NO¹⁴⁺ at a bond length of 1, lowest δ state: a lower bound from the local energy, built term by term

An electron moves around two fixed nuclei on the z axis: A, of charge 8, at z = −0.5, and B, of charge 7, at z = 0.5. Its distances are a from A and b from B. E is the lowest level with angular momentum 2 about the z axis. In atomic units, without the constant Coulomb energy between A and B,
  H = −∇²/2 + V, with V = −8/a − 7/b.
A large variational calculation gives E ≈ −9.26448 (computed), and the continuum for this symmetry starts at 0. The task is to prove a lower bound without a basis set.

Use the prolate spheroidal coordinates λ = a + b and μ = a − b, and let p = λ² − μ², so that λ ≥ 1, −1 ≤ μ ≤ 1 and V = 2μ/p − 30λ/p. The lowest state is unique and has no nodes beyond those that its symmetry forces, so it is χ times a function of λ and μ, where χ = (x + iy)². As ∇²χ = 0, ∇²(χf) = χΔf, where Δf = ∇²f + 2∇χ·∇f/χ. Then
  |∇λ|² = 4(λ² − 1)/p, |∇μ|² = 4(1 − μ²)/p, ∇λ·∇μ = 0, Δλ = 24λ/p, Δμ = −24μ/p.

The local energy of φ = χ exp(−S) is
  W = Hφ/φ = V + ΔS/2 − |∇S|²/2.
For any state ψ of this form, integration by parts gives ⟨ψ|H − W|ψ⟩ = ∫|∇ψ − ψ∇φ/φ|²/2 ≥ 0, so E ≥ inf W (Barta's inequality). Here S must be finite inside the region. It may have cusps, but no kink across a surface, which would add a delta function to W. W is concave in the coefficients of S, so optimizing them is a convex problem with one constraint for each configuration, and only a few constraints are active. Adding a multiple of f to S changes W at the rate Δf/2 − ∇S·∇f. It can raise the best bound by at most its coefficient times the sum of these rates, weighted by the active constraints' Lagrange multipliers. Limits are for ε → 0⁺. Where W diverges, the constraint is that its leading coefficient is not negative, and the rates are those of that coefficient. The rates use the printed coefficients. Multipliers and optimized values are only computed. The multipliers add up to 1, apart from those where W diverges, and negligible ones are left out. “Proved” means that W ≥ the bound, with its denominators cleared, was verified rigorously for all configurations by Bernstein subdivision. Proved bounds are rounded down, and the gaps and their percentages come from the bounds and E as printed.

Start with S = αλ + βμ, for which
  W = −2α²(λ² − 1)/p − 2β²(1 − μ²)/p + 6(2α − 5)λ/p + 2(1 − 6β)μ/p.
With β = 0.17 and α = 2.51, E ≥ −12.7 is proved, which leaves a gap of 3.4 to the computed E.
At the optimum, the active constraints are:
  (1) λ = 3, μ = 1 (on the axis, 1.0 from B): W = −2α² + 9α/2 − 3β/2 − 11, multiplier 1
  (2) λ = 1, μ = ε − 1 (at A): εW → 6α + 6β − 16, multiplier 0.58
  (3) λ = 1 + ε, μ = 1 (at B): εW → 6α − 6β − 14, multiplier 0.33
Constraint (1) lies on μ = 1, where
  W = −2α² + 2(1 − 6β)/(λ² − 1) + 6(2α − 5)λ/(λ² − 1).

Each new term comes from a scan of simple ones, with constants sized from the variational wave function. Every candidate in turn is added, with all the coefficients roughly optimized, and one is picked by how much of the gap it closes, with a penalty for a long Δf. The other candidates shown are sampled afterwards, favouring those that gain, but leaving out any that beat it or nearly tie. Pairs of the candidates shown are tried too, though some may be skipped. A pair is kept only if it looks clearly better than those tried that include the term picked and have no tiny coefficient. The search also tries dropping a term that it added earlier, or changing any constant in it. These tries are reported only when they are adopted.

Round 1. About 50 candidates are tried for a term γf, including these:
  f = μ², Δf = 8(1 − 7μ²)/p.
  f = ln(λ² + μ²), Δf = 8(2 + 5λ² + 5μ²)/(λ² + μ²)².
  f = μ³, Δf = 24(μ − 4μ³)/p.
  f = ln(4 + μ), Δf = (4(μ² − 1)/(4 + μ)² − 24μ/(4 + μ))/p.
  f = ln(1 + λ − μ), Δf = (24(λ + μ)/(1 + λ − μ) + 4(μ² − λ²)/(1 + λ − μ)²)/p.
One more from the sample is left out, because its weighted sum of rates is unreliable.
With all the coefficients optimized again:
  f | rates at (1), (2), (3) | weighted sum | best γ | bound
  μ² | −3, −12, −12 | −14 | −0.36 | −9.4
  ln(λ² + μ²) | −3.9, 0, 0 | −3.9 | no gain (meaning under about 1% of what is left to gain)
  μ³ | −4.5, 18, −18 | 0 | no gain
  ln(4 + μ) | −0.3, 2, −1.2 | 0.46 | 13 | −9.5
  ln(1 + λ − μ) | −1.6, 0, 12 | 2.4 | no gain
Keep μ², so that S = αλ + βμ + γμ².
With γ = −0.36, β = 0.21 and α = 1.98, E ≥ −9.393 is proved, which leaves a gap of 0.13.
At the optimum, the active constraints are:
  (1) λ = 2.01, μ = −0.33 (0.84 from A): multiplier 0.76
  (2) λ = 2.02, μ = 0.62 (0.70 from B): multiplier 0.24

Round 2. About 45 candidates are tried for a term δf, including these:
  f = μ⁴/λ², Δf = 24(2μ²/λ² − μ⁴/λ⁴ − 7μ⁴/λ²)/p.
  f = λ/(2 + λ), Δf = (24λ/(2 + λ) + 8(1 − 4λ²)/(2 + λ)² + 8(λ³ − λ)/(2 + λ)³)/p.
  f = ln(λ² + μ²).
  f = μ³.
  f = μ/λ, Δf = −8(μ/λ³ + 5μ/λ)/p.
  f = μ²/λ, Δf = 8(1/λ − μ²/λ³ − 9μ²/λ)/p.
With all the coefficients optimized again:
  f | rates at (1), (2) | weighted sum | best δ | bound
  μ⁴/λ² | 0.13, 0.033 | 0.11 | 0.026 | −9.387
  λ/(2 + λ) | −0.095, −0.11 | −0.099 | −1.1 | −9.280
  ln(λ² + μ²) | −0.58, −1.0 | −0.68 | −0.097 | −9.325
  μ³ | −0.70, −0.90 | −0.75 | −0.017 | −9.383
  μ/λ | 0.174, −0.661 | −0.026 | no gain
  μ²/λ | 0.29, −0.65 | 0.064 | 0.075 | −9.385
Keep λ/(2 + λ), so that S = αλ + βμ + γμ² + δλ/(2 + λ).
With δ = −1.13, γ = −0.352, β = 0.204 and α = 2.1103, E ≥ −9.2805 is proved, which leaves a gap of 0.016.
At the optimum, the active constraints are:
  (1) λ = 2.79, μ = −0.33 (1.2 from A): multiplier 0.487
  (2) λ = 1.63, μ = −0.33 (0.65 from A): multiplier 0.35
  (3) λ = 1.64, μ = 0.62 (0.51 from B): multiplier 0.16
  (4) λ = 2.8, μ = 0.6 (1.1 from B): multiplier 0.003

Round 3. About 40 candidates are tried for a term ηf, including these:
  f = 1/(2 + μ), Δf = (24μ/(2 + μ)² + 8(1 − μ²)/(2 + μ)³)/p.
  f = ln(2 + μ), Δf = (4(μ² − 1)/(2 + μ)² − 24μ/(2 + μ))/p.
  f = ln(λ² + μ²).
One more from the sample is left out, because its weighted sum of rates is unreliable.
With all the coefficients optimized again:
  f | rates at (1), (2), (3), (4) | weighted sum | best η | bound
  1/(2 + μ) | −0.013, −0.038, 0.49, 0.15 | 0.059 | 0.17 | −9.2705
  ln(2 + μ) | 0.10, 0.31, −1.2, −0.37 | −0.036 | −0.34 | −9.2698
  ln(λ² + μ²) | −2.35, 2.48, 1.38, −2.46 | −0.063 | no gain
Keep ln(2 + μ), so that S = αλ + βμ + γμ² + δλ/(2 + λ) + η ln(2 + μ).
With η = −0.34, δ = −1.13, γ = −0.3932, β = 0.3682 and α = 2.1084, E ≥ −9.27 is proved, which leaves a gap of 0.0055.
At the optimum, the active constraints are:
  (1) λ = 2.78, μ = −0.39 (1.2 from A): multiplier 0.497
  (2) λ = 1.63, μ = 0.39 (0.62 from B): multiplier 0.29
  (3) λ = 1.63, μ = −0.39 (0.62 from A): multiplier 0.2
  (4) λ = 1.6, μ = −1 (on the axis, 0.30 from A): multiplier 0.009
  (5) λ = 2.8, μ = 0.4 (1.2 from B): multiplier 0.004
Constraint (4) lies on μ = −1, where
  W = 12δλ/((2 + λ)(λ² − 1)) − 4δ/(2 + λ)² − 12δλ²/((2 + λ)²(λ² − 1)) + 4δλ/(2 + λ)³ + 2(6β − 12γ + 6η − 1)/(λ² − 1) + 6(2α − 5)λ/(λ² − 1) − 2(α + δ/(2 + λ) − δλ/(2 + λ)²)².

Round 4. About 35 candidates are tried for a term ζf, including these:
  f = ln(0.5 + μ²), Δf = (8(1 − 7μ²)/(0.5 + μ²) + 16(μ⁴ − μ²)/(0.5 + μ²)²)/p.
  f = ln(0.05 + μ²), Δf = (8(1 − 7μ²)/(0.05 + μ²) + 16(μ⁴ − μ²)/(0.05 + μ²)²)/p.
  f = λμ², Δf = 8(λ − 4λμ²)/p.
  f = μ²/(5 + λ), Δf = (8(1 − 7μ²)/(5 + λ) − 24λμ²/(5 + λ)² + 8μ²(λ² − 1)/(5 + λ)³)/p.
  f = μ²/λ.
  f = ln(4 − μ²), Δf = (8(7μ² − 1)/(4 − μ²) + 16(μ⁴ − μ²)/(4 − μ²)²)/p.
With all the coefficients optimized again:
  f | rates at (1), (2), (3), (4), (5) | weighted sum | best ζ | bound
  ln(0.5 + μ²) | −0.12, −1.0, −0.38, −10, −0.37 | −0.52 | −0.0072 | −9.2672
  ln(0.05 + μ²) | −2.7, −10, −8.2, −15, −3.3 | −6.0 | −0.00024 | −9.2686
  λμ² | −0.061, 0.38, 1.0, −20, −0.53 | 0.098 | no gain
  μ²/(5 + λ) | 0.024, −0.011, 0.050, −2.4, 0.0045 | −0.0028 | no gain
  μ²/λ | 0.125, −0.0718, 0.176, −10.4, 0.0715 | −0.017 | no gain
  ln(4 − μ²) | −0.042, −0.023, −0.13, 5.1, −0.0012 | −0.0076 | −0.14 | −9.2691
Keep ln(0.5 + μ²), so that S = αλ + βμ + γμ² + δλ/(2 + λ) + η ln(2 + μ) + ζ ln(0.5 + μ²).
With ζ = −0.007, η = −0.265, δ = −1.135, γ = −0.3699, β = 0.3311 and α = 2.10846, E ≥ −9.2673 is proved, which leaves a gap of 0.0028.
At the optimum, the active constraints are:
  (1) λ = 1.63, μ = −0.22 (0.71 from A): multiplier 0.357
  (2) λ = 2.79, μ = −0.38 (1.2 from A): multiplier 0.27
  (3) λ = 2.78, μ = −0.22 (1.3 from A): multiplier 0.17
  (4) λ = 1.63, μ = 0.58 (0.53 from B): multiplier 0.15
  (5) λ = 2.8, μ = −1 (on the axis, 0.90 from A): multiplier 0.05
  (6) λ = 1.5, μ = −1 (on the axis, 0.25 from A): multiplier 0.003

Round 5. About 30 candidates are tried for a term κf, including these:
  f = μ²/(0.05 + μ²), Δf = (8(1 − 7μ²)/(0.05 + μ²) + 8(11μ⁴ − 5μ²)/(0.05 + μ²)² + 32(μ⁴ − μ⁶)/(0.05 + μ²)³)/p.
  f = μ⁴, Δf = 48(μ² − 3μ⁴)/p.
  f = μ/λ.
  f = 1/(1.3 + μ), Δf = (24μ/(1.3 + μ)² + 8(1 − μ²)/(1.3 + μ)³)/p.
  f = λμ, Δf = 0.
With all the coefficients optimized again:
  f | rates at (1), (2), (3), (4), (5), (6) | weighted sum | best κ | bound
  μ²/(0.05 + μ²) | −8.4, −1.6, −2.9, −2.0, −0.16, −0.87 | −4.2 | −0.000022 | −9.26714
  μ⁴ | 0.40, 0.30, 0.14, 0.16, −7.0, −38 | −0.19 | −0.0024 | −9.26702
  μ/λ | 0.39, −0.056, −0.052, −1.9, 0.045, 8.2 | −0.14 | no gain
  1/(1.3 + μ) | 0.73, 0.11, 0.25, 0.95, −19, −110 | −0.80 | −0.0015 | −9.26656
  λμ | 0.25, 2.1, 1.1, −2.8, 8.0, 7.7 | 0.85 | no gain
Keep 1/(1.3 + μ), so that S = αλ + βμ + γμ² + δλ/(2 + λ) + η ln(2 + μ) + ζ ln(0.5 + μ²) + κ/(1.3 + μ).
With κ = −0.0015, ζ = −0.006, η = −0.328, δ = −1.135, γ = −0.3792, β = 0.3616 and α = 2.10834, E ≥ −9.2667 is proved, which leaves a gap of 0.0022.

In all, S = 2.10834λ + 0.3616μ − 0.3792μ² − 1.135λ/(2 + λ) − 0.328 ln(2 + μ) − 0.006 ln(0.5 + μ²) − 0.0015/(1.3 + μ)
gives E ≥ −9.2667. The gap is 0.065% of the first one, and 0.024% of the binding energy. Optimized, all the terms give −9.2666, and leaving out one that was added earlier would give:
  without μ²: −9.433
  without λ/(2 + λ): −9.376
  without ln(2 + μ): −9.2747
  without ln(0.5 + μ²): −9.2693